Three neutrons in the 0f7/2 shell with a delta force: bounds on the ground state

Three neutrons occupy one j = 7/2 orbit, a finite basis of 8 states, as in the simplest model of ⁴³Ca on a ⁴⁰Ca core. In MeV,
H = −2 n₀ − 0.48 n₂ − 0.23 n₄ − 0.12 n₆,
where n_J counts the pairs of angular momentum J = 0, 2, …, 6. The pair energies are those of an attractive contact force, scaled and rounded. Bound E, the lowest of the six levels with any total spin I.

Bounds are rounded outwards (lower ones down, upper ones up). Gaps and percentages come from the printed numbers.

⟨H⟩ depends only on the mean n_J ≥ 0, so minimizing it under any conditions that every state obeys bounds E from below. There are 3·2/2 = 3 pairs, so E ≥ 3·(−2) = −6. That minimum has n₀ = 3.

The square of the rank-k multipole operator (k = 1, …, 7) can't be negative. Recoupled into pairs, it is G_k = 3 + 2 Σ R_k(J) n_J ≥ 0, with R_k(J) = −8{7/2 7/2 J; 7/2 7/2 k} (a 6j symbol). With v particles unpaired (the seniority), the quasi-spin Casimir gives n₀ = (3 − v)(7 − v)/16. The levels divide into 1 with v = 1 and 5 with v = 3, so n₀ ≤ 3/4.

Of these 8 inequalities the minimum violates five. Each step imposes the violated one that raises the bound most. Only the closest runners-up are named.
1. Imposing n₀ ≤ 3/4 gives E ≥ −2.580, at n₀ = 3/4 and n₂ = 9/4. In its place, G₇ (which was −3.0) would give −3.174, G₁ (which was −3.0) would give −3.885 and G₃ (which was −3.0) would give −4.153.
2. G₁ = 3 − (126 n₀ + 102 n₂ + 46 n₄ − 42 n₆)/63 is −15/7 there. Imposing G₁ ≥ 0 gives E ≥ −2.243, at n₀ = 3/4, n₂ = 21/16 and n₆ = 15/16. In its place, G₇ (which was −0.60) would give −2.391.
Now all 8 hold. The linear program's multipliers give a certificate, in which no term after the first is negative in this sector. Using Σ n_J = 3,
H = −2.2425 + 0.11 n₄ + 1.46 (3/4 − n₀) + 0.1575 G₁ ≥ −2.2425.
Leaving out one group at a time, the linear program falls to −3.002 without seniority and to −2.580 without the odd-rank G_k, and can spare the even-rank G_k.

Trial states in this sector bound E from above. The best vector in 6 determinants (10 ms), with n_J ≈ 0.75, 0.42, 0.75, 1.08, gives E ≤ −2.002. (The state of seniority 1 does as well, to three decimals.) The best vector's excess of 0.241 MeV over −2.243 comes from the certificate's terms (multiplier times value in the unrounded state), led by 0.1575·1.00 for G₁ (65%) and 0.11·0.750 for n₄ (34%). The other 1% is rounding.

For O of the form a†a†a† (T1) or a†a†a (T2), the three-body terms of O†O + OO† ≥ 0 cancel, which leaves 16 matrix conditions on the n_J, of size ≤ 4. Step 2 violates five, above all T2 at rank 1/2. That one implies −12 n₀ + 7 n₂ + 42 n₄ − 10 n₆ ≥ 0, where step 2 has −9.2, and this cut alone gives −2.219. With all 16, a minimum (uncertified) has n_J ≈ 0.75, 1.04, 0.35, 0.86.
conditions | E ≥ | gap | time
sum rules | −6.000 | 350% | <1 ms
linear program | −2.243 | 21% | 1 ms
+ T1 | −2.243 | 21% | 10 ms
+ T2 | −2.185 | 16% | 30 ms
Gaps to the upper bound are shares of the 1.142 MeV of binding below −0.860, the mean energy of all states. So −2.185 ≤ E ≤ −2.002 MeV, with the lower bound from the T2 row, whose own certificate isn't printed.

Adding ⟨H⟩ ≤ −2 and extremizing each n_J encloses its mean in the true lowest state.
J | linear program | + T1, T2
0 | 0.58 to 0.75 | 0.62 to 0.75
2 | 0.11 to 1.51 | 0.25 to 1.21
4 | 0.00 to 1.90 | 0.28 to 1.50
6 | 0.19 to 1.52 | 0.35 to 1.28
An average state has n₀ = 3/28, so the lowest one has at least 5.7 times as many J = 0 pairs.